Chiral XY chain with a biquadratic coupling in the potential 0.1(1 − cos 2x) + 0.1(1 − cos 3x)

An infinite classical chain has planar spins at angles xᵢ, and H = Σ [W(xᵢ₊₁ − xᵢ) + V(xᵢ)], with W(d) = 1 − cos(d − a) + 0.5(1 − cos 2d) and V(x) = 0.1(1 − cos 2x) + 0.1(1 − cos 3x). Bound the least energy per site, E₀, over all configurations and mean twists, for a = 30°, 60°, 95°, 110°, 135° and 175°.

Bounds are rounded outwards (lower ones down, upper ones up) after allowing for numerical error, so even a round value can move by one in the last place. Gaps come from the printed bounds.

Give the link from x to y the energy W(y − x) + (V(x) + V(y))/2 + u(y) − u(x). For any bounded u the last two terms telescope, so the cheapest link bounds E₀ from below. The symmetry (x, y) → (−y, −x) allows an odd u, so take u = Σ bₘ sin mx, with m = 1 to n. A linear program chooses the bₘ, and interval arithmetic on a refined grid, with a bound on the curvature between its points, proves each minimum. By periodicity only |y − x − a| ≤ π matters.

For a = 30°, the trial state, from a search of periodic ones, has every x = 0°. It gives E₀ ≤ 0.13398, while states with mean steps of 51.4° and 60° lie 403% and 458% higher (such comparisons use unrounded energies, and omit rivals with periods over 7 sites, which can lie closer or slightly lower). With u = 0 a cheapest link runs from about −4° to 4°, and changes sin x by 0.14, which a chain cannot do on average. Percentages are relative to the upper bound.

n | bₘ | lower bound | gap
0 | – | 0.0948 | 29%
1 | 0.498 | 0.13397 | 0.0075%

For a = 60°, the trial state has every x = 0°. It gives E₀ ≤ 0.50001, while states with mean steps of 51.4° and 60° lie 43% and 51% higher. With u = 0 a cheapest link runs from about −9° to 9°, and changes sin x by 0.31.

n | bₘ | lower bound | gap
0 | – | 0.368 | 26%
1 | 0.22 | 0.4267 | 15%
2 | 0.06, 0.14 | 0.4508 | 9.8%
3 | 0.2021, 0.1685, 0.0849 | 0.49904 | 0.19%

For a = 95°, the trial state has 10 relaxed values of x (not listed) and repeats 1080° further on, a mean step of 108°. It gives E₀ ≤ 0.85068, while states with mean steps of 102.9° and 120° lie 0.029% and 0.23% higher. With u = 0 a cheapest link runs from about −145° to 5°, and changes sin x by 0.66.

n | bₘ | lower bound | gap
0 | – | 0.748 | 12%
1 | 0.057 | 0.7783 | 8.5%
2 | 0.003, −0.071 | 0.7987 | 6.1%
3 | −0.0102, −0.0748, 0.0411 | 0.84688 | 0.45%
5 | not listed | 0.84796 | 0.32%
8 | not listed | 0.84932 | 0.16%

For a = 110°, the trial state takes x = 38.5°, 201°, 360°, 519°, 681.5°, 830.8°, 969.2° and repeats 1080° further on, a mean step of 154.3°. It gives E₀ ≤ 0.65692, while states with mean steps of 144° and 180° lie 4.6% and 15% higher. With u = 0 a cheapest link runs from about −149° to 6°, and changes sin x by 0.62.

n | bₘ | lower bound | gap
0 | – | 0.548 | 17%
1 | 0.06 | 0.5752 | 12%
2 | 0.002, −0.090 | 0.6036 | 8.1%
3 | −0.0115, −0.1095, 0.0330 | 0.64831 | 1.3%
5 | not listed | 0.65479 | 0.32%
8 | not listed | 0.65595 | 0.15%

For a = 135°, the trial state has 15 relaxed values of x (not listed) and repeats 2520° further on, a mean step of 168°. It gives E₀ ≤ 0.38245, while states with mean steps of 180° and 154.3° lie 2.7% and 13% higher. With u = 0 a cheapest link runs from about −157° to 6°, and changes sin x by 0.50.

n | bₘ | lower bound | gap
0 | – | 0.2891 | 24%
1 | 0.06 | 0.3041 | 20%
2 | −0.002, −0.148 | 0.3474 | 9.2%
3 | −0.0149, −0.1787, 0.0164 | 0.3707 | 3.1%
5 | not listed | 0.38071 | 0.45%
8 | not listed | 0.38210 | 0.092%

For a = 175°, the trial state takes x = 0°, 180° and repeats 360° further on, a mean step of 180°. It gives E₀ ≤ 0.10381, while states with mean steps of 154.3° and 144° lie 323% and 363% higher. With u = 0 a cheapest link runs from about −177° to 1°, and changes sin x by 0.070.

n | bₘ | lower bound | gap
0 | – | 0.10234 | 1.4%
1 | 0.007 | 0.10257 | 1.2%
2 | 0, −0.04 | 0.10379 | 0.019%

The lower bounds took 7 s.